Replacing the long-range repulsion in a C₁₂H₁₂ hydrocarbon with one square by a short-range lower bound

The molecule is C₁₂H₁₂, with the SMILES C=CC(=C)C=CC=C1C=CC1=C. Its 12 carbons, numbered in that order, have one π orbital each, and the 12 bonds are 1–2–3–4, 5–6–…–12, 3–5 and 8–11. The Hamiltonian is H = −Σ tᵢⱼhᵢⱼ + U Σ nᵢ↑nᵢ↓ + Σ Vᵢⱼ(nᵢ − 1)(nⱼ − 1), where hᵢⱼ = Σσ (c†ᵢσ cⱼσ + h.c.) hops along a bond. The hopping tᵢⱼ is 2.2 eV on 2–3, 3–5, 6–7, 8–9, 8–11 and 10–11, and 2.6 eV on the other bonds, with U = 11.26 eV. The geometry is idealized as flat, with bonds of 1.4 Å, regular rings, radial bonds from the rings and 120° angles in the chains; 1–2–3–5, 2–3–5–6, 3–5–6–7, 5–6–7–8 and 6–7–8–11 are trans. The last sum has each pair of atoms once. At r Å apart, Vᵢⱼ is Ohno's form U/√(1 + (Ur/14.4)²) rounded to 0.01 eV, which at the shortest distances gives 7.59 eV at 1.40 Å, 6.11 eV at 1.98 Å and 5.25 eV at 2.425 Å.

E₀ is the lowest energy of this finite Pariser–Parr–Pople model with 12 π electrons. How much of the repulsion can a short-range model keep, while staying below it as an operator?

Bounds are rounded outwards (lower ones down, upper ones up), and the uniform repulsion W is rounded down. Errors come from the printed numbers.

Up to one-body terms the repulsion is ½Σᵢⱼ Vᵢⱼnᵢnⱼ, with Vᵢᵢ = U. Some of its rows are:
atom 1: 11.26, 7.59, 5.25, 4.68, 3.67, 2.87, 2.31, 1.95, 1.83, 1.58, 1.65, 1.51
atom 2: 7.59, 11.26, 7.59, 5.25, 5.25, 3.67, 2.87, 2.31, 2.10, 1.79, 1.91, 1.74
atom 3: 5.25, 7.59, 11.26, 7.59, 7.59, 5.25, 3.67, 2.87, 2.60, 2.13, 2.27, 2.00
atom 4: 4.68, 5.25, 7.59, 11.26, 5.25, 4.68, 3.28, 2.77, 2.68, 2.15, 2.19, 1.89
atom 5: 3.67, 5.25, 7.59, 5.25, 11.26, 7.59, 5.25, 3.67, 3.08, 2.50, 2.79, 2.44
atom 6: 2.87, 3.67, 5.25, 4.68, 7.59, 11.26, 7.59, 5.25, 4.30, 3.24, 3.60, 2.93

Put xᵢ = nᵢ − 1, so that Σxᵢ = 0; all eigenvalues below are on such neutral vectors. If V − W is positive semidefinite on them, dropping ½x·(V − W)x can only lower the energy. This is Onsager's argument, and it leaves the repulsion W and a one-body potential. The simpler model's ground state, tried in the full H, also gives an upper bound. A uniform on-site W can be as large as V's least eigenvalue, 1.774 eV, whose charge pattern is (−0.003, 0.01, −0.04, 0.03, 0.06, −0.17, 0.33, −0.58, 0.35, −0.31, 0.52, −0.19). With W = 1.77 eV, the dropped term's mean in H's numerical ground state is spread over V's eigenvectors as follows.

eigenvalue v | ⟨x²⟩ along it | ½(v − 1.77)⟨x²⟩
1.774 | 0.6908 | 0.001
2.021 | 0.6904 | 0.087
2.645 | 0.5746 | 0.251
3.286 | 0.5626 | 0.426
3.657 | 0.5715 | 0.539
4.551 | 0.4630 | 0.644
5.813 | 0.2807 | 0.567
7.743 | 0.1509 | 0.451
8.422 | 0.1731 | 0.576
12.748 | 0.0921 | 0.506
25.515 | 0.0347 | 0.412

A small semidefinite program then chooses, for each of three ranges, a W that is positive semidefinite on neutral vectors and makes that mean nearly least, and V − W ⪰ 0 is checked exactly after rounding. The longest-ranged W is not shown. The table has each entry where some W isn't 0.

atom or pair | V | W on-site | W up to one bond
1 | 11.26 | 4.04 | 5.35
2 | 11.26 | 2.14 | 3.83
3 | 11.26 | 0.15 | 4.83
4 | 11.26 | 4.18 | 6.10
5 | 11.26 | 3.59 | 2.53
6 | 11.26 | 0.60 | 3.49
7 | 11.26 | 2.98 | 4.16
8 | 11.26 | 0.75 | 3.33
9 | 11.26 | 2.28 | 4.66
10 | 11.26 | 3.26 | 4.31
11 | 11.26 | 0.15 | 2.88
12 | 11.26 | 5.52 | 5.94
1–2 | 7.59 | 0 | 1.31
2–3 | 7.59 | 0 | 1.35
3–4 | 7.59 | 0 | 2.03
3–5 | 7.59 | 0 | 1.22
5–6 | 7.59 | 0 | 0.14
6–7 | 7.59 | 0 | 1.16
7–8 | 7.59 | 0 | 0.89
8–9 | 7.59 | 0 | 0.88
8–11 | 7.59 | 0 | 0.72
9–10 | 7.59 | 0 | 1.39
10–11 | 7.59 | 0 | 0.42
11–12 | 7.59 | 0 | 1.12

Each interacting model's energy is certified by Barta's inequality in Lieb's cone of spin-reflection-positive states, in about 4.9 s. The best determinant found, which breaks spin symmetry with |n↑ − n↓| up to 0.15, gives −24.125 eV, which is 1.946 eV above the last row's upper bound. Errors are measured from that bound, as shares of this correlation energy.

W | largest eigenvalue of V − W | dropped term's mean in H's state | Σ⟨nᵢ↑nᵢ↓⟩ in the simpler model | E₀ ≥ | E₀ ≤ | lower bound's error
none (Hartree) | 25.52 | 8.252 | 3.00 | −36.288 | −23.821 | 525%
uniform on-site | 23.75 | 4.460 | 2.61 | −31.320 | −25.058 | 270%
on-site | 23.31 | 3.134 | 2.43 | −29.751 | −25.354 | 189%
up to one bond | 19.04 | 1.474 | 2.30 | −27.720 | −25.842 | 85%
up to two bonds | 12.68 | 0.534 | 2.20 | −26.639 | −26.033 | 29%
all of V | 0.00 | 0.000 | 2.14 | −26.072 | −26.071 | –

Cutting V off in the fluctuations x, while keeping the one-body potential, isn't safe. Taking U alone or U and the bonds' Vᵢⱼ as W leaves least eigenvalues of −9.49 and −10.31 eV in V − W, and gives energies of about −15.142 and −34.883 eV, the first of which is above E₀.